The fourth electron miniband of a CdZnSe/ZnSe superlattice with six layers in 24.7 nm

At zero in-plane momentum, an electron's envelope u(z) has H = −(d/dz) p (d/dz) + V, with p = (38.1/m) meV nm² for a relative mass m. These model layers repeat without end:

layer | material | d (nm) | V (meV) | m
1 | ZnSe | 2 | 250 | 0.16
2 | Cd0.3Zn0.7Se | 6 | 0 | 0.14
3 | ZnSe | 1.5 | 250 | 0.16
4 | Cd0.3Zn0.7Se | 7 | 0 | 0.14
5 | ZnSe | 1.2 | 250 | 0.16
6 | Cd0.3Zn0.7Se | 7 | 0 | 0.14

Enclose miniband 4 for all Bloch vectors, in meV.

All bounds are rounded outwards (lower ones down, upper ones up). Widths, gaps and percentages come from the printed bounds.

A free (Neumann) cut lets u jump, so it can only lower the levels. A hard (Dirichlet) one forces u = 0, and can only raise them. Neither leaves any dependence on the Bloch vector. Cutting all six interfaces leaves boxes with levels V + p(jπ/d)², from j = 0 if free and j = 1 if hard. Here p ≈ 238.13, 272, 238.13, 272, 238.13, 272 and pπ²/d² ≈ 588, 74.6, 1045, 54.8, 1632, 54.8. Rounded outwards, the free levels start 0, 0, 0, 54, 54 and the hard ones 55, 55, 75, 220, 220.

Cutting through the middles of layers 1, 3 and 5 leaves three wells.

between layers | lowest free levels ≥ | lowest hard levels ≤
1 and 3 | 31.8, 126.3 | 46.8, 186.9
3 and 5 | 23.5, 97.3, 227.6 | 38.8, 155.0
5 and 1 | 24.6, 100.5 | 37.5, 149.7, 336.6

Sorted, these put miniband 4 in [97.3, 149.7] and miniband 5 above 100.5, which doesn't separate them.

Each level is certified by a count. A layer's solution with end values u and w gives ⟨H − E⟩ = a(u² + w²) − 2buw, where q = √(|E − V|/p), a = pq cot qd and b = pq/sin qd (hyperbolic if E < V). Adding these forms gives an exact Schur complement, a cyclic matrix in which neighbouring interfaces couple by −b (the last by +b if u is antiperiodic). So the levels below E number Σ ⌊qd/π⌋, over layers with E > V, plus that matrix's negative pivots (Wittrick–Williams).

By Floquet theory the bottom of miniband 4 is the fourth antiperiodic level. At E = 103.6, with p and q unrounded in the later columns:

layer | E − V | q | qd | a | b
1 | −146.4 | 0.7841 | 1.568 | 203.67 | 81.36
2 | 103.6 | 0.6170 | 3.702 | 267.60 | −315.92
3 | −146.4 | 0.7841 | 1.176 | 225.98 | 127.30
4 | 103.6 | 0.6170 | 4.319 | 69.69 | −181.80
5 | −146.4 | 0.7841 | 0.941 | 253.81 | 171.92
6 | 103.6 | 0.6170 | 4.319 | 69.69 | −181.80

From the interface before layer 1, the diagonal is 273.36, 471.27, 493.58, 295.67, 323.50, 323.50 and the corner entry −181.80. These rounded entries have pivots 273, 447, 270, 236, 183, 0.90, of the same signs as the exact ones, so the count is 3 + 0 = 3 and the bottom is above 103.6.

The top of miniband 4 is the fourth periodic level. At E = 108.6:

layer | E − V | q | qd | a | b
1 | −141.4 | 0.7706 | 1.541 | 201.13 | 82.36
2 | 108.6 | 0.6317 | 3.790 | 226.77 | −284.57
3 | −141.4 | 0.7706 | 1.156 | 223.86 | 128.23
4 | 108.6 | 0.6317 | 4.422 | 51.38 | −179.43
5 | −141.4 | 0.7706 | 0.925 | 252.02 | 172.74
6 | 108.6 | 0.6317 | 4.422 | 51.38 | −179.43

From the interface before layer 1, the diagonal is 252.51, 427.90, 450.63, 275.24, 303.40, 303.40 and the corner entry 179.43. These rounded entries have pivots 253, 401, 249, 209, 149, −1.2, of the same signs as the exact ones, so the count is 3 + 1 = 4 and the top is below 108.6.

Bisecting on the same count gives the levels for each choice of cut:

cut at | bottom ≥ | top ≤ | excess over the last row's width | time
every interface | 54 | 220 | 3323% | –
every barrier | 97.3 | 149.7 | 980% | 0.6 s
middle of layer 1 only | 102.46 | 109.76 | 51% | 0.1 s on average
middle of layer 2 only | 42.1 | 126.5 | 1640% | –
middle of layer 3 only | 101.0 | 111.7 | 121% | –
middle of layer 4 only | 42.4 | 114.9 | 1395% | –
middle of layer 5 only | 103.6 | 126.3 | 368% | –
middle of layer 6 only | 42.0 | 117.9 | 1465% | –
no cut | 103.66 | 108.51 | – | 81 ms

The free cut in layer 3 loses about 2.7 at the bottom. Adding γu² just after it and subtracting γu² just before it changes nothing in the uncut crystal, but makes the bound 102.88 at γ = 39, 103.66 at γ = 79 and 89.59 at γ = 160 meV nm. These γ are chosen from the uncut crystal's edge state, as about half, once and twice its p(du/dz)/u ≈ 78.6 there.

With no cut, the bottom is also at most 103.67 and the top at least 108.50, so the width lies in [4.83, 4.85]. Miniband 3 ends in [42.07, 42.08], so the gap below lies in [61.58, 61.60]. Miniband 5 starts in [126.47, 126.48], so the gap above lies in [17.96, 17.98].